Ground state of a quantum tree with five Dirichlet ends

The wires are AB, BD, CF, DO of length 1; GI, JM, CO, EO, FO of length 2; BC, DE, EH, FG, GJ, JK, KL, KO of length 3. On each, the Hamiltonian is −d²/dx². At an end marked O, ψ = 0. At the vertices A to M, ψ is continuous and its outgoing slopes add up to zero. Bound the lowest level λ₁.

Bounds are rounded outwards (lower ones down, upper ones up), and the tabulated energies are rounded up. Gaps come from the printed bounds.

The total length is 38, and cutting AB, EH, GI, JM or KL would isolate a part from O, so rearrangement onto an interval with one free end gives λ₁ ≥ π²/5776 ≥ 0.00170.

The torsion function w solves −w″ = 1. Its vertex values, named after the vertices, obey Σ(own − neighbour's)/ℓ = Σℓ/2, summed over a vertex's wires, of lengths ℓ:

2A − 2B = 1
−6A + 14B − 2C − 6D = 15
−2B + 11C − 6F = 18
−6B + 14D − 2E = 15
−2D + 7E − 2H = 24
−6C + 11F − 2G = 18
−2F + 7G − 3I − 2J = 24
−2E + 2H = 9
−G + I = 2
−2G + 7J − 2K − 3M = 24
−2J + 6K − 2L = 27
−2K + 2L = 9
−J + M = 2

So (A, B, C, D, E, F, G, H, I, J, K, L, M) = (4970, 4733, 5174, 3164, 4394, 6486, 15885, 6527, 16833, 18174, 13353, 15486, 19122)/474.

wire | ℓ | w, with x from the first end | maximum | ∫w | ∫w²
AB | 1 | 2485/237 − x²/2 | 10.49 at A | 10.319 | 106.5
BC | 3 | 4733/474 + 143x/79 − x²/2 | 11.62 at x = 143/79 | 33.601 | 376.9
BD | 1 | 4733/474 − 222x/79 − x²/2 | 9.985 at B | 8.414 | 71.7
CF | 1 | 2587/237 + 1549x/474 − x²/2 | 13.68 at F | 12.383 | 154.0
DE | 3 | 1582/237 + 1121x/474 − x²/2 | 9.472 at x = 1121/474 | 26.168 | 230.3
EH | 3 | 2197/237 + 3x − x²/2 | 13.77 at H | 36.810 | 457.1
FG | 3 | 1081/79 + 1922x/237 − x²/2 | 33.51 at G | 73.044 | 1877.1
GI | 2 | 5295/158 + 2x − x²/2 | 35.51 at I | 69.692 | 2429.2
GJ | 3 | 5295/158 + 737x/237 − x²/2 | 38.34 at J | 110.032 | 4041.8
JK | 3 | 3029/79 − 448x/237 − x²/2 | 38.34 at J | 102.019 | 3495.5
JM | 2 | 3029/79 + 2x − x²/2 | 40.34 at M | 79.350 | 3148.9
KL | 3 | 4451/158 + 3x − x²/2 | 32.67 at L | 93.513 | 2920.3
CO | 2 | 2587/237 − 2113x/474 − x²/2 | 10.92 at C | 11.582 | 87.0
DO | 1 | 1582/237 − 2927x/474 − x²/2 | 6.675 at D | 3.421 | 15.4
EO | 2 | 2197/237 − 1723x/474 − x²/2 | 9.270 at E | 9.937 | 63.7
FO | 2 | 1081/79 − 923x/158 − x²/2 | 13.68 at F | 14.350 | 134.2
KO | 3 | 4451/158 − 1870x/237 − x²/2 | 28.17 at K | 44.506 | 859.0

For a positive function, the least value of −w″/w is a lower bound (Barta), so λ₁ ≥ 1/max w ≥ 0.02478. As a trial state, w gives λ₁ ≤ ∫w/∫w² ≈ 739.14/20469, at most 0.03612.

Grounding one more vertex (ψ = 0 there) gives a lowest level of at most λ₂. The new torsion function peaks at 39.83 for A, 39.47 for B, 701/19 for C, 39.87 for D, 40.20 for E, 67/2 for F, 43/2 for G, 40.28 for H, 26.50 for I, 13.53 for J, 24.09 for K, 30.35 for L and 21.10 for M. With J grounded it has A = 2944/321, B = 5567/642, C = 2392/321, D = 1951/321, E = 2899/321, F = 1663/214, G = 4873/428, H = 8687/642, I = 5729/428, K = 9, L = 27/2, M = 2 and peaks at H, so Barta gives λ₂ ≥ 0.0739.

With more digits, the energy of w is 739.140/20468.6 ≈ 0.036111, and its variance is 38/20468.6 − 0.036111² ≈ 0.0005525. Temple's bound is 0.036111 − 0.0005525/(0.0739 − 0.036111), so λ₁ ≥ 0.02149, no better than Barta's 0.02478. Each further step solves −v″ = w and replaces w by v. The table gives its energy and variance, and Temple's bound both with λ₂ ≥ 0.0739 and with λ₂ ≥ 0.102, which an exact count of levels proves.

step | upper | variance | lower, with 0.0739 | with 0.102 | smaller gap/upper | time so far
1 | 0.036111 | 0.0005525 | 0.02149 | 0.02772 | 23% | <1 ms
2 | 0.03237 | 2.55×10⁻⁵ | 0.03175 | 0.03200 | 1.1% | 3 ms
3 | 0.032082 | 2.1×10⁻⁶ | 0.032031 | 0.032051 | 0.097% | 5 ms
4 | 0.0320566 | 1.82×10⁻⁷ | 0.0320522 | 0.0320539 | 0.0084% | 8 ms